Bottom of the lowest band, from local energies, in an orthorhombic lattice with space group Pnn2

A particle in the infinite continuum has H = −∇² + V, where

V = C₁ + 0.6 C₂ + C₃ + C₄
C₁ = cos x cos y
C₂ = cos x cos z
C₃ = cos x sin z
C₄ = sin x sin y sin z

The coordinates are the phases bᵢ·r of the cell's reciprocal basis, so ∇² = ∂x² + 1.5∂y² + 2∂z², with energies in units of ħ²b₁²/2m. Reciprocal vectors G = (h, j, l) have integer entries, and |G|² = h² + 1.5j² + 2l². Bound the least energy E₀, which is measured from V's mean.

Bounds are rounded outwards (lower ones down, upper ones up). Percentages come from the printed numbers.

Term by term V ≥ −(1×1 + 0.6×1 + 1×1 + 1×1) = −3.6, and subdividing the cell proves V ≥ v = −2.17. To improve on E₀ ≥ −2.17, write H = (∇ + ∇S)†·(∇ + ∇S) + ε, with S real and periodic. Here ε = V + ∇²S − |∇S|² is the local energy of exp(−S). The first term is nonnegative and annihilates exp(−S), so min ε ≤ E₀ ≤ max ε (Barta).

Build S from C₁, C₂, C₃ and C₄. Each symmetrized wave C below has −∇²C = tC, so its coefficient in ∇Cᵢ·∇Cⱼ is that in CᵢCⱼ times (tᵢ + tⱼ − t)/2.

wave | t | size at most
C₁ | 2.5 | 1
C₂ | 3 | 1
C₃ | 3 | 1
C₄ | 4.5 | 1
C₅ = cos y cos z | 3.5 | 1
C₆ = cos y sin z | 3.5 | 1
C₇ = cos 2x | 4 | 1
C₈ = sin 2x sin y | 5.5 | 1
C₉ = cos 2y | 6 | 1
C₁₀ = cos 2x cos y cos z | 7.5 | 1
C₁₁ = cos 2x cos y sin z | 7.5 | 1
C₁₂ = cos 2z | 8 | 1
C₁₃ = sin 2z | 8 | 1
C₁₄ = cos 2x cos 2y | 10 | 1
C₁₅ = sin 2x sin 2y sin z | 12 | 1
C₁₆ = cos 2x cos 2z | 12 | 1
C₁₇ = cos 2x sin 2z | 12 | 1
C₁₈ = sin 2x sin y cos 2z | 13.5 | 1
C₁₉ = sin 2x sin y sin 2z | 13.5 | 1
C₂₀ = cos 2y cos 2z | 14 | 1
C₂₁ = cos 2x cos 2y cos 2z | 18 | 1

C₁² = 1/4 + (1/4) C₇ + (1/4) C₉ + (1/4) C₁₄, so |∇C₁|² = 5/8 + (1/8) C₇ − (1/8) C₉ − (5/8) C₁₄
C₁C₂ = (1/2) C₅ + (1/2) C₁₀, so ∇C₁·∇C₂ = (1/2) C₅ − (1/2) C₁₀
C₁C₃ = (1/2) C₆ + (1/2) C₁₁, so ∇C₁·∇C₃ = (1/2) C₆ − (1/2) C₁₁
C₁C₄ = (1/4) C₁₅, so ∇C₁·∇C₄ = −(5/8) C₁₅
C₂² = 1/4 + (1/4) C₇ + (1/4) C₁₂ + (1/4) C₁₆, so |∇C₂|² = 3/4 + (1/4) C₇ − (1/4) C₁₂ − (3/4) C₁₆
C₂C₃ = (1/4) C₁₃ + (1/4) C₁₇, so ∇C₂·∇C₃ = −(1/4) C₁₃ − (3/4) C₁₇
C₂C₄ = (1/4) C₁₉, so ∇C₂·∇C₄ = −(3/4) C₁₉
C₃² = 1/4 + (1/4) C₇ − (1/4) C₁₂ − (1/4) C₁₆, so |∇C₃|² = 3/4 + (1/4) C₇ + (1/4) C₁₂ + (3/4) C₁₆
C₃C₄ = (1/4) C₈ − (1/4) C₁₈, so ∇C₃·∇C₄ = (1/4) C₈ + (3/4) C₁₈
C₄² = 1/8 − (1/8) C₇ − (1/8) C₉ − (1/8) C₁₂ + (1/8) C₁₄ + (1/8) C₁₆ + (1/8) C₂₀ − (1/8) C₂₁, so |∇C₄|² = 9/16 − (5/16) C₇ − (3/16) C₉ − (1/16) C₁₂ − (1/16) C₁₄ − (3/16) C₁₆ − (5/16) C₂₀ + (9/16) C₂₁

For S = s₁C₁ + s₂C₂ + s₃C₃ + s₄C₄, ε has mean −0.625 s₁² − 0.75 s₂² − 0.75 s₃² − 0.5625 s₄², and its terms include C₁ times 1 − 2.5 s₁, C₂ times 0.6 − 3 s₂, C₃ times 1 − 3 s₃ and C₄ times 1 − 4.5 s₄.

The coefficients 0.4, 0.2, 1/3 and 2/9 would make ∇²S cancel V. Tuned for a term-by-term estimate, S = 0.39 C₁ + 0.2 C₂ + 0.33 C₃ + 0.22 C₄ gives
ε = −0.2339625 + 0.025 C₁ + 0.01 C₃ + 0.01 C₄ − 0.078 C₅ − 0.1287 C₆ − 0.0411125 C₇ − 0.0363 C₈ + 0.0280875 C₉ + 0.078 C₁₀ + 0.1287 C₁₁ − 0.0142 C₁₂ + 0.033 C₁₃ + 0.0980875 C₁₄ + 0.10725 C₁₅ − 0.0426 C₁₆ + 0.099 C₁₇ − 0.1089 C₁₈ + 0.066 C₁₉ + 0.015125 C₂₀ − 0.027225 C₂₁.
The waves add up to at most 1.1753 in size, so E₀ ≥ −1.410.

Tuned for the true minimum, S = 0.3 C₁ + 0.18 C₂ + 0.3 C₃ + 0.18 C₄ gives
ε = −0.166275 + 0.25 C₁ + 0.06 C₂ + 0.1 C₃ + 0.19 C₄ − 0.054 C₅ − 0.09 C₆ − 0.031725 C₇ − 0.027 C₈ + 0.017325 C₉ + 0.054 C₁₀ + 0.09 C₁₁ − 0.012375 C₁₂ + 0.027 C₁₃ + 0.058275 C₁₄ + 0.0675 C₁₅ − 0.037125 C₁₆ + 0.081 C₁₇ − 0.081 C₁₈ + 0.0486 C₁₉ + 0.010125 C₂₀ − 0.018225 C₂₁.
At (0, π, π), ε ≈ −0.490, and subdivision proves −0.534 ≤ ε ≤ 0.37 everywhere.

Since min ε is concave in S, it can be maximized numerically, and then proved by subdivision. The listed waves join S in order of their terms' sizes in the last ε above. The shortfall is measured from the upper end of −0.2438 ≤ E₀ ≤ −0.2437, which Ritz's method and a Schur complement give in 485 fully symmetric functions (the ground state is positive, so it has that symmetry).

waves in S | rounded coefficients of C₁, C₂, C₃, C₄ | E₀ ≥ | relative shortfall | time
C₁, C₂, C₃ and C₄ | 0.30, 0.18, 0.30, 0.18 | −0.534 | 119% | 0.1 s
+ C₆, C₁₁ | 0.35, 0.17, 0.29, 0.17 | −0.495 | 103% | 0.2 s
+ C₁₅, C₁₇, C₁₈ | 0.36, 0.19, 0.33, 0.19 | −0.425 | 74% | 0.4 s
+ C₅, C₁₀, C₁₄, C₁₆, C₁₉ | 0.38, 0.20, 0.33, 0.21 | −0.336 | 38% | 0.5 s
+ C₇, C₈, C₉, C₁₂, C₁₃, C₂₀, C₂₁ | 0.39, 0.20, 0.32, 0.21 | −0.294 | 21% | 2.1 s
+ 21 more from the previous row's ε | 0.40, 0.20, 0.33, 0.22 | −0.264 | 8.3% | 1.5 s

Add one wave to C₁, C₂, C₃ and C₄ and optimize again, for six of the 17 others. C₆ with a rounded coefficient of −0.013 gives E₀ ≥ −0.501 (removing 11% of the shortfall), C₁₁ with 0.0077 gives −0.495 (13%), C₁₄ with 0.011 gives −0.470 (22%) and C₁₇ with 0.0073 gives −0.498 (12%). C₁₅ and C₁₈ each remove little or nothing.

Second-order perturbation theory gives −1²×(1/4)/2.5 − 0.6²×(1/4)/3 − 1²×(1/4)/3 − 1²×(1/8)/4.5 ≈ −0.2411, which is provably too high, by about 1.1% of |E₀|.